24 free fermions in a floor plan of twelve rectangles

· · · A ·
· B · C ·
D E F G H
I J K L ·

The lettered columns are 2, 1, 1, 2 and 1 wide, and the rows, from the top, 2, 1, 1 and 1 high. Spinless fermions fill the lowest 24 levels λₙ of the continuum −∇² in their union, which has hard walls. Bound each level and the total energy. Which level is sin πx sin πy?

Bounds are rounded outwards (lower ones down, upper ones up). Gaps and percentages come from the printed bounds.

With area 20, the Li–Yau bound on the sum is 2π×24²/20 ≥ 180.9. Cutting the region into rectangles, and freeing each side that isn't entirely wall, lowers every level. A rectangle's levels are π² times the sum of (half-waves/length)² along x and y:

piece | size | hard on | levels/π²
AC | 2×3 | left, right, top | (1/2)² + (1/6)² = 5/18; (1/2)² + (1/2)² = 1/2; (1/2)² + (5/6)² = 17/18; 1 + (1/6)² = 37/36; 1 + (1/2)² = 5/4; (1/2)² + (7/6)² = 29/18; too high: 1 + (5/6)² = 61/36
B | 1×1 | left, right, top | 1 + (1/2)² = 5/4; too high: 1 + (3/2)² = 13/4
DI | 2×2 | left, bottom, top | (1/4)² + (1/2)² = 5/16; (3/4)² + (1/2)² = 13/16; (1/4)² + 1 = 17/16; (3/4)² + 1 = 25/16; too high: (5/4)² + (1/2)² = 29/16
EFGJKL | 4×2 | bottom | 0 + (1/4)² = 1/16; (1/4)² + (1/4)² = 1/8; (1/2)² + (1/4)² = 5/16; 0 + (3/4)² = 9/16; (1/4)² + (3/4)² = 5/8; (3/4)² + (1/4)² = 5/8; (1/2)² + (3/4)² = 13/16; 1 + (1/4)² = 17/16; (3/4)² + (3/4)² = 9/8; 0 + (5/4)² = 25/16; 1 + (3/4)² = 25/16; (1/4)² + (5/4)² = 13/8; (5/4)² + (1/4)² = 13/8; too high: (1/2)² + (5/4)² = 29/16
H | 1×1 | right, bottom, top | (1/2)² + 1 = 5/4; too high: (3/2)² + 1 = 13/4

Hard partitions raise every level:

piece | size | levels/π²
AC | 2×3 | (1/2)² + (1/3)² = 13/36; (1/2)² + (2/3)² = 25/36; 1 + (1/3)² = 10/9; (1/2)² + 1 = 5/4; 1 + (2/3)² = 13/9; 1 + 1 = 2; (1/2)² + (4/3)² = 73/36; too high: (3/2)² + (1/3)² = 85/36
B, H | 1×1 | 1 + 1 = 2; too high: 1 + 2² = 5
DEFGIJKL | 6×2 | (1/6)² + (1/2)² = 5/18; (1/3)² + (1/2)² = 13/36; (1/2)² + (1/2)² = 1/2; (2/3)² + (1/2)² = 25/36; (5/6)² + (1/2)² = 17/18; (1/6)² + 1 = 37/36; (1/3)² + 1 = 10/9; (1/2)² + 1 = 5/4; 1 + (1/2)² = 5/4; (2/3)² + 1 = 13/9; (7/6)² + (1/2)² = 29/18; (5/6)² + 1 = 61/36; 1 + 1 = 2; (4/3)² + (1/2)² = 73/36; (1/6)² + (3/2)² = 41/18; too high: (1/3)² + (3/2)² = 85/36

Crouzeix–Raviart levels μₙ on triangles of diameter at most h give 1/λₙ ≤ 1/μₙ + (0.1893h)² (Liu). This proves λ₃₁ ≥ 24.4, which lets the Lehmann–Goerisch method turn 30 piecewise polynomial Ritz functions into lower bounds. Level by level, there are four lower bounds and two upper ones:

n | ≥ cut | ≥ enclosing 7×5 box | ≥ Liu | ≥ Lehmann | ≤ Ritz | ≤ partitioned
1 | 0.61 | 0.59 | 2.18 | 2.2053 | 2.2054 | 2.75
2 | 1.23 | 1.20 | 2.81 | 2.8336 | 2.8337 | 3.57
3 | 2.74 | 1.78 | 3.51 | 3.5257 | 3.5258 | 3.57
4 | 3.08 | 2.20 | 4.39 | 4.4255 | 4.4256 | 4.94
5 | 3.08 | 2.38 | 5.56 | 5.6051 | 5.6052 | 6.86
6 | 4.93 | 3.39 | 6.39 | 6.4626 | 6.4627 | 6.86
7 | 5.55 | 3.61 | 8.21 | 8.3142 | 8.3143 | 9.33
8 | 6.16 | 3.75 | 8.34 | 8.4554 | 8.4556 | 10.15
9 | 6.16 | 4.35 | 8.93 | 9.0732 | 9.0734 | 10.97
10 | 8.01 | 4.80 | 10.24 | 10.3768 | 10.3770 | 10.97
11 | 8.01 | 5.36 | 10.93 | 11.0816 | 11.0818 | 12.34
12 | 9.32 | 5.43 | 11.08 | 11.2246 | 11.2247 | 12.34
13 | 10.14 | 6.51 | 11.80 | 11.9682 | 11.9683 | 12.34
14 | 10.48 | 6.61 | 12.41 | 12.5864 | 12.5866 | 14.26
15 | 10.48 | 6.77 | 13.23 | 13.4403 | 13.4406 | 14.26
16 | 11.10 | 7.12 | 13.70 | 13.9369 | 13.9372 | 15.91
17 | 12.33 | 7.64 | 15.05 | 15.3099 | 15.3103 | 16.73
18 | 12.33 | 8.12 | 15.50 | 15.7833 | 15.7840 | 19.74
19 | 12.33 | 8.58 | 15.96 | 16.2388 | 16.2400 | 19.74
20 | 15.42 | 8.83 | 16.23 | 16.5436 | 16.5440 | 19.74
21 | 15.42 | 9.53 | 17.41 | 17.7557 | 17.7568 | 19.74
22 | 15.42 | 10.07 | 19.29 | 19.7233 | 19.7282 | 20.02
23 | 15.90 | 10.26 | 19.35 | 19.7372 | 19.7398 | 20.02
24 | 16.03 | 10.67 | 20.71 | 21.2042 | 21.2077 | 22.49

Below, bracketing sums the cut and partitioned columns, and the finer Liu row and the last row sum theirs. The other rows are separate runs. Rows with a polynomial degree use Lehmann–Goerisch and Ritz, on meshes that are plain or graded towards the re-entrant corners. Liu's totals are compared with the last upper bound.

method | size | total ≥ | total ≤ | gap/upper | time
bracketing | 5 and 4 pieces | 216 | 310 | 30% | –
Liu, h = 0.56 | 394 edges | 222.2 | – | 20% | 0.1 s
Liu, h = 0.14 | 6616 edges | 273.2 | – | 1.7% | 1.7 s
degree 2 | 115 functions | no bound, as Ritz value 30 is 30.06 | 307.6 | – | 20 ms
degree 3 | 277 functions | no bound, as Ritz value 30 is 24.75 | 280.3 | – | 40 ms
degree 3, graded | 805 functions | no bound, as Ritz value 30 is 24.57 | 279.2 | – | 70 ms
degree 5, graded | 3811 functions | 277.811 | 277.829 | 0.0065% | 0.9 s

The function sin πx sin πy vanishes on every grid line, so 2π² = 19.739… is an exact level. Only the enclosure of λ₂₃ contains it, so it is that level, and simple. It has 20 nodal domains, where Courant's theorem allows 23.